Is there a gap in a four-state chain with the moves 02 ↔ 20 and 13 ↔ 22 ↔ 31?

Each site of an infinite chain has the states |0⟩, |1⟩, |2⟩, |3⟩, and H = Σhᵢ, where hᵢ acts on 2 consecutive sites as P₁ + P₂ + P₃, with orthogonal projectors on
P₁: |02⟩ − 2|20⟩
P₂: 2|13⟩ − |22⟩ + 2|31⟩
P₃: |32⟩
Bound Δ, the infimum of the positive spectrum over all finite defects and domain walls between zero-energy states.

Lower bounds on the levels εₘ are rounded down.

The moves conserve the counts 2N(1) + N(2) and N(1) − N(3). Up to period 3, the repeating patterns on which no term acts are 0, 1, 3, 01, 03, 12, 001, 003, 011, 033 and 112.

On 3 sites, h₁+h₂ splits the strings on which it acts into connected classes:
002 020 200: [[1,−2,0], [−2,5,−2], [0,−2,4]]/5, eigenvalues 0, 3/5, 7/5
013 022 031 130 202 220 310: [[20,−10,20,0,0,0,0], [−10,14,−10,0,−18,0,0], [20,−10,20,0,0,0,0], [0,0,0,20,0,−10,20], [0,−18,0,0,45,−18,0], [0,0,0,−10,−18,41,−10], [0,0,0,20,0,−10,20]]/45, characteristic polynomial x³(45x² − 63x + 20)(45x² − 117x + 74), eigenvalues 0 (×3), (21 − √41)/30, (21 + √41)/30, (39 − √41)/30, (39 + √41)/30
021 201 (and 2 more with this spectrum): [[1,−2], [−2,4]]/5, eigenvalues 0, 1
032 (and 4 more with this spectrum): 1
113 122 131 221 311: [[4,−2,4,0,0], [−2,1,−2,0,0], [4,−2,8,−2,4], [0,0,−2,1,−2], [0,0,4,−2,4]]/9, eigenvalues 0 (×3), 5/9, 13/9
132 213 222 231 312: [[13,0,−2,0,4], [0,4,−2,4,0], [−2,−2,2,−2,−2], [0,4,−2,4,0], [4,0,−2,0,4]]/9, characteristic polynomial x²(x − 1)(81x² − 162x + 44), eigenvalues 0 (×2), (9 − √37)/9, 1, (9 + √37)/9
133 223 313 322 331: [[4,−2,4,0,0], [−2,1,−2,0,0], [4,−2,8,−2,4], [0,0,−2,10,−2], [0,0,4,−2,4]]/9, eigenvalues 0 (×2), 4/9, 1, 14/9
302 320: [[1,−2], [−2,9]]/5, characteristic polynomial 5x² − 10x + 1, eigenvalues (5 − 2√5)/5, (5 + 2√5)/5

Lower bounds. Let εₘ be the least nonzero level of m consecutive terms with open ends. Terms more than 1 apart commute, so their products are ≥ 0, and ‖h‖ ≤ 1. Squaring the block and adding its translates, as Knabe did, then gives Δ ≥ (mεₘ − 1)/(m − 1), which no length below makes positive. A semidefinite program also looks for a γ for which H² − γH splits into positive m-term pieces and positive distant products, so Δ ≥ γ.
m | largest matrix | εₘ ≥ | in the class of | unknowns in the program | γ | seconds
2 | 7 | 0.1055 | 302 | 3 | fails (≈ −0.27) | 0.02
3 | 16 | 0.0202 | 3002 | 39 | fails (≈ −0.074) | 0.07
4 | 49 | 0.00460 | 30002 | 417 | fails (≈ −0.028) | 0.4
5 | 118 | 0.00111 | 300002 | – | not run | 0.3

Upper bounds. H maps a finite defect in such patterns only to other shapes and positions of it, and any positive level among these is at least Δ (z is the Bloch phase per step, tried at ±1). A search of hundreds of defects for low levels gave these examples:
- …000 2 000… only hops, in steps of 1. On it 5H = 5 − 2z − 2z⁻¹. At z = 1 this is 1/5.
- …111 3 111… and …111 22 111… form a closed class, which travels in steps of 1. On it 9H = [[8+4z+4z⁻¹,−2−2z⁻¹], [−2−2z,1]]. At z = −1 there is 1 zero mode, and the next level is 1/9.
- …333 1 333… and …333 22 333… form a closed class, which travels in steps of 1. On it 9H = [[8+4z+4z⁻¹,−2−2z⁻¹], [−2−2z,10]]. Its rank is 1 at z = −1, with null vector (1, 0), but 2 at z = 1. So a band rises continuously from zero, as about 0.40 times the squared change in wave number.

Hence Δ = 0, and no block of any length could give a positive bound.